The vorticity at which a superconducting ring nucleates in a non-uniform field

The linearized Ginzburg–Landau operator H = (−i∇ − A)² acts on the continuum ring 1/2 < r < 1, with ∂ψ/∂r = 0 at r = 1/2 and ∂ψ/∂r = −½ψ at r = 1. The field is B = 8 − 4r², in the hole too, plus a line of 0.5 flux quanta at the centre, so A_φ = 0.5/r + 4r − r³. Which angular factor e^(imφ) has the lowest level E, and what is E?

Bounds are rounded outwards (lower ones down, upper ones up). Gaps come from the printed numbers.

The enclosed flux is Φ = 0.5 + 4r² − r⁴ quanta, and sector m has the potential (m − Φ)²/r². Since 1.4375 ≤ Φ ≤ 3.5, any m < 1 or m > 4 has a higher potential everywhere than the nearer of those two, and can't be lowest. Put r = 1/2 + ½x and call the radial function f(x). For f > 0 obeying the boundary conditions, a sector's lowest level lies within the range of Hf/f (Barta). When its numerator and denominator are expanded in x^j(1 − x)^(n − j), with n the larger degree, Hf/f is a weighted mean of the ratios of their coefficients. Numerical solutions suggest separating the sectors at 2.5.

m = 2: Hf = [−(256 + 512x + 256x²)f″ − (256 + 256x)f′ + (81 − 504x + 604x² + 632x³ − 106x⁴ − 136x⁵ − 4x⁶ + 8x⁷ + x⁸)f]/(64 + 128x + 64x²), with f′(1) = −(1/4)f(1) and f′(0) = 0.
  f = 14 − 2x² − x³ + x⁴, f′ = −4x − 3x² + 4x³,
  Hf/f = (2158 − 2448x + 11110x² + 4911x³ − 6203x⁴ − 4276x⁵ + 128x⁶ + 1122x⁷ + 52x⁸ − 148x⁹ − 14x¹⁰ + 7x¹¹ + x¹²)/(896 + 1792x + 768x² − 320x³ − 192x⁴ + 64x⁵ + 64x⁶).
The ratios are 2158/896 ≈ 2.41, 23448/12544 ≈ 1.87, 126610/79616 ≈ 1.59, 456131/303040 ≈ 1.51, 1202236/770688 ≈ 1.56, 2357392/1380160 ≈ 1.71, 3405152/1785344 ≈ 1.91, 3561392/1681728 ≈ 2.12, 2635968/1145600 ≈ 2.30, 1333376/550848 ≈ 2.42, 434048/177664 ≈ 2.44, 80832/34560 ≈ 2.34, 6400/3072 ≈ 2.08, all below 2.5.

m = 1: Hf = [−(256 + 512x + 256x²)f″ − (256 + 256x)f′ + (49 + 392x + 924x² + 504x³ − 138x⁴ − 136x⁵ − 4x⁶ + 8x⁷ + x⁸)f]/(64 + 128x + 64x²).
  f = 5 − 2x² + x³, f′ = −4x + 3x²,
  Hf/f = (1269 + 3496x + 2730x² − 519x³ − 2146x⁴ − 764x⁵ + 760x⁶ + 174x⁷ − 123x⁸ − 20x⁹ + 6x¹⁰ + x¹¹)/(320 + 640x + 192x² − 192x³ + 64x⁵).
The ratios are 1269/320 ≈ 3.97, 17455/4160 ≈ 4.20, 107485/24192 ≈ 4.44, 390756/83136 ≈ 4.70, 930272/187776 ≈ 4.95, 1519440/293056 ≈ 5.18, 1733296/322944 ≈ 5.37, 1377984/251712 ≈ 5.47, 746944/136256 ≈ 5.48, 262592/48896 ≈ 5.37, 53824/10496 ≈ 5.13, 4864/1024 ≈ 4.75, all above 2.5.

m = 3: Hf = [−(256 + 512x + 256x²)f″ − (256 + 256x)f′ + (625 − 1400x + 284x² + 760x³ − 74x⁴ − 136x⁵ − 4x⁶ + 8x⁷ + x⁸)f]/(64 + 128x + 64x²).
  f = 55 + 48x² − 101x³ + 85x⁴ − 39x⁵ + 8x⁶, f′ = 96x − 303x² + 340x³ − 195x⁴ + 48x⁵,
  Hf/f = (9799 + 4408x + 123188x² − 265421x³ + 243767x⁴ − 28627x⁵ − 70520x⁶ + 43710x⁷ − 20059x⁸ − 1806x⁹ + 3612x¹⁰ − 353x¹¹ − 259x¹² + 25x¹³ + 8x¹⁴)/(3520 + 7040x + 6592x² − 320x³ − 4416x⁴ + 1920x⁵ + 960x⁶ − 1472x⁷ + 512x⁸).
The ratios are 9799/3520 ≈ 2.78, 141594/56320 ≈ 2.51, 1072201/418432 ≈ 2.56, 5123495/1909184 ≈ 2.68, 16524031/5964096 ≈ 2.77, 37681566/13471040 ≈ 2.80, 62924440/22660800 ≈ 2.78, 78871280/28821952 ≈ 2.74, 75289488/27845376 ≈ 2.70, 54900000/20335552 ≈ 2.70, 30220864/11052480 ≈ 2.73, 12157376/4336000 ≈ 2.80, 3351488/1160960 ≈ 2.89, 558464/189952 ≈ 2.94, 41472/14336 ≈ 2.89, all above 2.5.

m = 4: Hf = [−(256 + 512x + 256x²)f″ − (256 + 256x)f′ + (1681 − 2296x − 36x² + 888x³ − 42x⁴ − 136x⁵ − 4x⁶ + 8x⁷ + x⁸)f]/(64 + 128x + 64x²).
  f = 3 + 4x² − 3x³, f′ = 8x − 9x²,
  Hf/f = (2995 − 8424x + 14040x² − 4651x³ + 6618x⁴ + 3252x⁵ − 2844x⁶ − 394x⁷ + 395x⁸ + 44x⁹ − 20x¹⁰ − 3x¹¹)/(192 + 384x + 448x² + 320x³ − 128x⁴ − 192x⁵).
The ratios are 2995/192 ≈ 15.60, 24521/2496 ≈ 9.82, 94525/14848 ≈ 6.37, 236804/53312 ≈ 4.44, 452320/128000 ≈ 3.53, 713360/214848 ≈ 3.32, 925072/256000 ≈ 3.61, 928576/215488 ≈ 4.31, 669248/124992 ≈ 5.35, 319040/47360 ≈ 6.74, 89152/10496 ≈ 8.49, 11008/1024 ≈ 10.75, all above 2.5.

So the ground state has m = 2. Polynomials fitted to flatten Hf/f about the numerical energies, checked exactly, for it and for m = 3, which lies about 0.731 higher:
degree | E ≥ | E ≤ | m = 3 level ≥ | ≤ | E's gap/splitting | seconds
3 | 1.6 | 3.2 | 1.0 | 6.8 | 2.2 | 0.01
4 | 1.72 | 2.41 | 1.9 | 3.7 | 0.94 | 0.02
6 | 2.028 | 2.054 | 2.71 | 2.84 | 0.036 | 0.02
8 | 2.0393 | 2.0410 | 2.7667 | 2.7755 | 0.0023 | 0.02
11 | 2.040147 | 2.040164 | 2.77093 | 2.77105 | 2.3e-5 | 0.03
15 | 2.040155528 | 2.040155558 | 2.77099042 | 2.77099068 | 4.1e-8 | 0.06

The candidate sectors' lowest levels are about 4.966 (m = 1), 2.040 (m = 2), 2.771 (m = 3) and 6.678 (m = 4). The commutator bound H ≥ B would claim 4, which is false here: it omits a boundary term.

The lowest sector as B is scaled, with the flux line fixed:
factor | m | lower | upper
0.3 | 1 | 1.2945 | 1.2946
0.55 | 1 | 1.8689 | 1.8690
0.85 | 2 | 1.7108 | 1.7109
1 | 2 | 2.0401 | 2.0402
1.1 | 2 | 2.4180 | 2.4181
So E is lower at factor 0.85 than at 0.55, although the field is stronger.